Moments of a positive wave function for a linear rotor in an axial field

(a) A linear rotor has H = L² + V with V = −2 cos²θ, in units of its rotational constant. E₀ is its lowest energy. Enclose E₀ by the method of Handy and Bessis, with no trial state.
(b) As in (a), with V = −4 cos²θ.
(c) As in (a), with V = −6 cos²θ.

Bounds are rounded outwards (lower ones down, upper ones up). Gaps and percentages come from the rounded numbers as printed.

(a) The ground state has no node, so work among functions of θ alone. Here ∇²ψ = ψ″ + ψ′ cot θ, with weight sin θ. With c = cos θ ∈ [−1, 1], V = −2c².

The lowest eigenfunction ψ is positive, so μₙ = (c²ⁿ, ψ) are moments of a positive measure; set μ₀ = 1. Moving H onto the test function gives Eμₙ = (Hc²ⁿ, ψ), which fixes each next moment.

Eμ₀ = −2μ₁ gives μ₁ = −E/2. As 1 − c² ≥ 0, μ₀ − μ₁ ≥ 0, that is E ≥ −2. As c² ≥ 0, μ₁ ≥ 0, that is E ≤ 0.

Eμ₁ = −2μ₀ + 6μ₁ − 2μ₂ gives μ₂ = (E² − 6E − 4)/4. As c²(1 − c²) ≥ 0, μ₁ − μ₂ ≥ 0, that is −E² + 4E + 4 ≥ 0. Its real zeros are near −0.82843 and 4.83. It is negative on [−2, −0.829], so E₀ > −0.829. By Cauchy–Schwarz, μ₀μ₂ − μ₁² ≥ 0, that is E ≤ −2/3.

Eμ₂ = −12μ₁ + 20μ₂ − 2μ₃ gives μ₃ = (−E³ + 26E² − 92E − 80)/8. By Cauchy–Schwarz with weight 1 − c², (μ₀ − μ₁)(μ₂ − μ₃) − (μ₁ − μ₂)² ≥ 0, that is −7E³ + 12E² + 100E + 64 ≥ 0. Its real zeros are near −2.52, −0.731655 and 4.96. It is negative on [−0.829, −0.7317], so E₀ > −0.7317. By Cauchy–Schwarz with weight c², μ₁μ₃ − μ₂² ≥ 0, that is −7E³ + 32E² + 16E − 8 ≥ 0. Its real zeros are near −0.727705, 0.315 and 4.98. It is negative on [−0.7277, −2/3], so E₀ < −0.7277.

Eμ₃ = −30μ₂ + 42μ₃ − 2μ₄ gives μ₄ = (E⁴ − 68E³ + 1124E² − 3424E − 3120)/16. By Cauchy–Schwarz with weight c² − c⁴, (μ₁ − μ₂)(μ₃ − μ₄) − (μ₂ − μ₃)² ≥ 0, that is −11E⁵ + 298E⁴ − 1784E³ + 1384E² + 6640E + 3328 ≥ 0. Its real zeros are near −0.920, −0.729417, 4.75, 5.00 and 19.0. It is negative on [−0.7317, −0.7295], so E₀ > −0.7295. By Cauchy–Schwarz with weight c⁴, μ₂μ₄ − μ₃² ≥ 0, that is −11E⁵ + 334E⁴ − 2636E³ + 4312E² + 8848E + 3040 ≥ 0. Its real zeros are near −0.729359, −0.520, 5.00, 7.71 and 18.9. It is negative on [−0.7293, −0.7277], so E₀ < −0.7293.

So −0.729500 ≤ E₀ ≤ −0.729300, a gap of 0.016% of the zero-point energy (1.27). Numerically (uncertified) E₀ ≈ −0.7293913. On the same scale the lower bounds −2.000000, −0.829000, −0.731700 and −0.729500 miss it by 100%, 7.8%, 0.18% and 0.0086%, and the upper bounds 0.000000, −0.666666, −0.727700 and −0.729300 by 57%, 4.9%, 0.13% and 0.0072%.

(b) With c = cos θ ∈ [−1, 1], V = −4c².

Eμ₀ = −4μ₁ gives μ₁ = −E/4. As 1 − c² ≥ 0, μ₀ − μ₁ ≥ 0, that is E ≥ −4. As c² ≥ 0, μ₁ ≥ 0, that is E ≤ 0.

Eμ₁ = −2μ₀ + 6μ₁ − 4μ₂ gives μ₂ = (E² − 6E − 8)/16. As c²(1 − c²) ≥ 0, μ₁ − μ₂ ≥ 0, that is −E² + 2E + 8 ≥ 0. Its real zeros are near −2.0000 and 4.00. It is negative on [−4, −2.01], so E₀ > −2.01. By Cauchy–Schwarz, μ₀μ₂ − μ₁² ≥ 0, that is E ≤ −4/3.

Eμ₂ = −12μ₁ + 20μ₂ − 4μ₃ gives μ₃ = (−E³ + 26E² − 64E − 160)/64. By Cauchy–Schwarz with weight 1 − c², (μ₀ − μ₁)(μ₂ − μ₃) − (μ₁ − μ₂)² ≥ 0, that is −7E³ − 18E² + 128E + 224 ≥ 0. Its real zeros are near −4.96, −1.61361 and 4.00. It is negative on [−2.01, −1.614], so E₀ > −1.614. By Cauchy–Schwarz with weight c², μ₁μ₃ − μ₂² ≥ 0, that is −7E³ + 22E² + 32E − 32 ≥ 0. Its real zeros are near −1.58032, 0.723 and 4.00. It is negative on [−1.58, −4/3], so E₀ < −1.58.

Eμ₃ = −30μ₂ + 42μ₃ − 4μ₄ gives μ₄ = (E⁴ − 68E³ + 1036E² − 1808E − 5760)/256. By Cauchy–Schwarz with weight c² − c⁴, (μ₁ − μ₂)(μ₃ − μ₄) − (μ₂ − μ₃)² ≥ 0, that is −11E⁵ + 244E⁴ − 700E³ − 2720E² + 6208E + 12288 ≥ 0. Its real zeros are near −2.35, −1.594930, 4.00, 4.14 and 18.0. It is negative on [−1.614, −1.595], so E₀ > −1.595. By Cauchy–Schwarz with weight c⁴, μ₂μ₄ − μ₃² ≥ 0, that is −11E⁵ + 316E⁴ − 2236E³ + 512E² + 14272E + 10240 ≥ 0. Its real zeros are near −1.593940, −0.853, 4.09, 9.54 and 17.5. It is negative on [−1.5939, −1.58], so E₀ < −1.5939.

So −1.59500 ≤ E₀ ≤ −1.59390, a gap of 0.046% of the zero-point energy (2.41). Numerically (uncertified) E₀ ≈ −1.594493. On the same scale the lower bounds −4.00000, −2.01000, −1.61400 and −1.59500 miss it by 100%, 17%, 0.81% and 0.021%, and the upper bounds 0.00000, −1.33333, −1.58000 and −1.59390 by 66%, 11%, 0.60% and 0.025%.

(c) With c = cos θ ∈ [−1, 1], V = −6c².

Eμ₀ = −6μ₁ gives μ₁ = −E/6. As 1 − c² ≥ 0, μ₀ − μ₁ ≥ 0, that is E ≥ −6. As c² ≥ 0, μ₁ ≥ 0, that is E ≤ 0.

Eμ₁ = −2μ₀ + 6μ₁ − 6μ₂ gives μ₂ = (E² − 6E − 12)/36. As c²(1 − c²) ≥ 0, μ₁ − μ₂ ≥ 0, that is 12 − E² ≥ 0. Its real zeros are near −3.4641 and 3.46. It is negative on [−6, −3.47], so E₀ > −3.47. By Cauchy–Schwarz, μ₀μ₂ − μ₁² ≥ 0, that is E ≤ −2.

Eμ₂ = −12μ₁ + 20μ₂ − 6μ₃ gives μ₃ = (−E³ + 26E² − 36E − 240)/216. By Cauchy–Schwarz with weight 1 − c², (μ₀ − μ₁)(μ₂ − μ₃) − (μ₁ − μ₂)² ≥ 0, that is −7E³ − 48E² + 84E + 432 ≥ 0. Its real zeros are near −7.35, −2.66356 and 3.15. It is negative on [−3.47, −2.664], so E₀ > −2.664. By Cauchy–Schwarz with weight c², μ₁μ₃ − μ₂² ≥ 0, that is −7E³ + 12E² + 48E − 72 ≥ 0. Its real zeros are near −2.55200, 1.41 and 2.85. It is negative on [−2.552, −2], so E₀ < −2.552.

Eμ₃ = −30μ₂ + 42μ₃ − 6μ₄ gives μ₄ = (E⁴ − 68E³ + 948E² − 192E − 7920)/1296. By Cauchy–Schwarz with weight c² − c⁴, (μ₁ − μ₂)(μ₃ − μ₄) − (μ₂ − μ₃)² ≥ 0, that is −11E⁵ + 190E⁴ + 216E³ − 4632E² − 144E + 24768 ≥ 0. Its real zeros are near −4.15, −2.601861, 3.25, 3.78 and 17.0. It is negative on [−2.664, −2.6019], so E₀ > −2.6019. By Cauchy–Schwarz with weight c⁴, μ₂μ₄ − μ₃² ≥ 0, that is −11E⁵ + 298E⁴ − 1836E³ − 3480E² + 16272E + 18720 ≥ 0. Its real zeros are near −2.596862, −1.07, 3.29, 12.3 and 15.2. It is negative on [−2.5968, −2.552], so E₀ < −2.5968.

Eμ₄ = −56μ₃ + 72μ₄ − 6μ₅ gives μ₅ = (−E⁵ + 140E⁴ − 5508E³ + 59712E² + 6192E − 489600)/7776. As c⁴(1 − c²)³ ≥ 0, μ₂ − 3μ₃ + 3μ₄ − μ₅ ≥ 0, that is E⁵ − 122E⁴ + 4392E³ − 45240E² − 7056E + 370368 ≥ 0. Its real zeros are near −2.600011, 3.29, 17.1, 38.8 and 65.5. It is negative on [−2.6019, −2.6001], so E₀ > −2.6001. As c⁶(1 − c²)² ≥ 0, μ₃ − 2μ₄ + μ₅ ≥ 0, that is −E⁵ + 128E⁴ − 4728E³ + 49272E² + 7200E − 403200 ≥ 0. Its real zeros are near −2.599361, 3.29, 17.0, 38.8 and 71.5. It is negative on [−2.5993, −2.5968], so E₀ < −2.5993.

So −2.60010 ≤ E₀ ≤ −2.59930, a gap of 0.024% of the zero-point energy (3.40). Numerically (uncertified) E₀ ≈ −2.599669. On the same scale the lower bounds −6.00000, −3.47000, −2.66400, −2.60190 and −2.60010 miss it by 100%, 26%, 1.9%, 0.066% and 0.013%, and the upper bounds 0.00000, −2.00000, −2.55200, −2.59680 and −2.59930 by 76%, 18%, 1.4%, 0.084% and 0.011%.